An electron in a layer with a Coulomb-like wall potential and an electric field: hypervirial bounds

In effective atomic units, H = −½ d²/dz² − 0.5/z − z acts in the 1D continuum region 0 < z < 3, with ψ = 0 on both walls. The electric force is 1, towards the right wall. Use moments of the density to locate E, the lowest level, and its force on the wall at z = R = 3, meaning −∂E/∂R at fixed potential.

Bounds, including intermediate ones, are rounded outwards (lower ones down, upper ones up), and the e at which the search starts is rounded down. Gaps come from the printed numbers.

With z = 3x and e = 18E, u = ψ obeys −u″ + Qu = eu, where Q = −3/x − 54x. Let ∫u² dx = 1 and w = u′(1)². For g(0) = 0, the commutator with g∂ + ∂g gives ⟨Dg⟩ = g(1)w, where Dg = ½g‴ + 2(e − Q)g′ − Q′g. So
  g = x: w = 2e + 3⟨1/x⟩ + 162⟨x⟩
  g = x²: w = 4e⟨x⟩ + 9 + 270⟨x²⟩
  g = x³: w = 6e⟨x²⟩ + 3 + 15⟨x⟩ + 378⟨x³⟩
  g = x⁴: w = 8e⟨x³⟩ + 12⟨x⟩ + 21⟨x²⟩ + 486⟨x⁴⟩
  g = x⁵: w = 10e⟨x⁴⟩ + 30⟨x²⟩ + 27⟨x³⟩ + 594⟨x⁵⟩
  g = x⁶: w = 12e⟨x⁵⟩ + 60⟨x³⟩ + 33⟨x⁴⟩ + 702⟨x⁶⟩
  g = x⁷: w = 14e⟨x⁶⟩ + 105⟨x⁴⟩ + 39⟨x⁵⟩ + 810⟨x⁷⟩
If Dg > 0 inside and g(1) ≤ 0, the two sides have opposite signs, so no level has that e. Dg is linear in e, so checking two energies excludes all between. The windows below are placed knowing the levels, from local-energy bounds.

The term −z is at least −3. Removing the wall at z = 3 lowers every level, to the Coulomb level n = 1, so E ≥ −0.5²/(2·1²) − 3 = −3.125. The search therefore starts at e = −57.

g = 3x − 20x² + 63x³ − 113x⁴ + 94x⁵ − 27x⁶ has g(1) = 0 and
  x·Dg = e(6x − 80x² + 378x³ − 904x⁴ + 940x⁵ − 324x⁶) + 9 + 9x + 75x² − 4953x³ + 24732x⁴ − 55809x⁵ + 55836x⁶ − 18954x⁷.
At e = −57 that is 9 − 333x + 4635x² − 26499x³ + 76260x⁴ − 109389x⁵ + 74304x⁶ − 18954x⁷, which stays above 0.88 on 0 < x < 1, coming closest near x = 0.06.
At e = −33 that is 9 − 189x + 2715x² − 17427x³ + 54564x⁴ − 86829x⁵ + 66528x⁶ − 18954x⁷, which stays above 0.97 on 0 < x < 1, coming closest near x = 0.65.
This excludes −57 ≤ e ≤ −33.

g = 2x − 8x² + 16x³ − 9x⁴ − 22x⁵ + 34x⁶ − 13x⁷ has g(1) = 0 and
  x·Dg = e(4x − 32x² + 96x³ − 72x⁴ − 220x⁵ + 408x⁶ − 182x⁷) + 6 − 24x + 456x² − 3009x³ + 7494x⁴ − 4617x⁵ − 13575x⁶ + 23868x⁷ − 10530x⁸.
At e = −33 that is 6 − 156x + 1512x² − 6177x³ + 9870x⁴ + 2643x⁵ − 27039x⁶ + 29874x⁷ − 10530x⁸, which stays above 0.33 on 0 < x < 1, coming closest near x = 0.10.
At e = −29 that is 6 − 140x + 1384x² − 5793x³ + 9582x⁴ + 1763x⁵ − 25407x⁶ + 29146x⁷ − 10530x⁸, which stays above 0.083 on 0 < x < 1, coming closest near x = 0.73.
This excludes −33 ≤ e ≤ −29.

g = x − 12x² + 28x³ − 78x⁴ + 208x⁵ − 241x⁶ + 94x⁷ has g(1) = 0 and
  x·Dg = e(2x − 48x² + 168x³ − 624x⁴ + 2080x⁵ − 2892x⁶ + 1316x⁷) + 3 − 24x − 354x² + 1362x³ + 1740x⁴ − 35991x⁵ + 127218x⁶ − 169182x⁷ + 76140x⁸.
At e = −18 that is 3 − 60x + 510x² − 1662x³ + 12972x⁴ − 73431x⁵ + 179274x⁶ − 192870x⁷ + 76140x⁸, which stays above 0.36 on 0 < x < 1, coming closest near x = 0.48.
At e = −13 that is 3 − 50x + 270x² − 822x³ + 9852x⁴ − 63031x⁵ + 164814x⁶ − 186290x⁷ + 76140x⁸, which stays above 0.072 on 0 < x < 1, coming closest near x = 0.39.
This excludes −18 ≤ e ≤ −13.

Local-energy bounds show that the lowest level is the only one between e = −29 and −18, with the next Δ ≈ 29.7 higher. For each degree of g, linear programs extend chains of excluded windows inwards from those two values until the steps become small, each aimed part of the way to the known level and checked exactly. On what is left, any g with g(1) = 1 puts w between the extremes of Dg.
degree | new windows | e ≥ | e ≤ | gap/Δ | w ≥ | w ≤ | seconds
4 | 0 | −29 | −18 | 0.37 | 17 | 80 | 0.06
6 | 0 | −29 | −18 | 0.37 | 43 | 67 | 0.09
8 | 8 | −28.0 | −24.0 | 0.13 | 47.1 | 55.5 | 0.2
10 | 12 | −26.01 | −25.46 | 0.019 | 47.6 | 52.0 | 0.4
12 | 5 | −25.98 | −25.51 | 0.016 | 47.8 | 51.1 | 0.3
14 | 8 | −25.95 | −25.63 | 0.011 | 47.9 | 50.3 | 0.5
16 | 6 | −25.94 | −25.69 | 0.0084 | 48.0 | 49.9 | 0.5
The best of these give −1.442 ≤ E ≤ −1.427, and the force w/(2R³) = w/54 lies between 0.888 and 0.925.

The eigenfunction has e ≈ −25.93, ⟨1/x⟩ ≈ 2.008, ⟨x⟩ ≈ 0.5798 and ⟨x²⟩ ≈ 0.3675 (uncertified), so the first relation reads w ≈ −51.86 + 6.02 + 93.93 ≈ 48.1.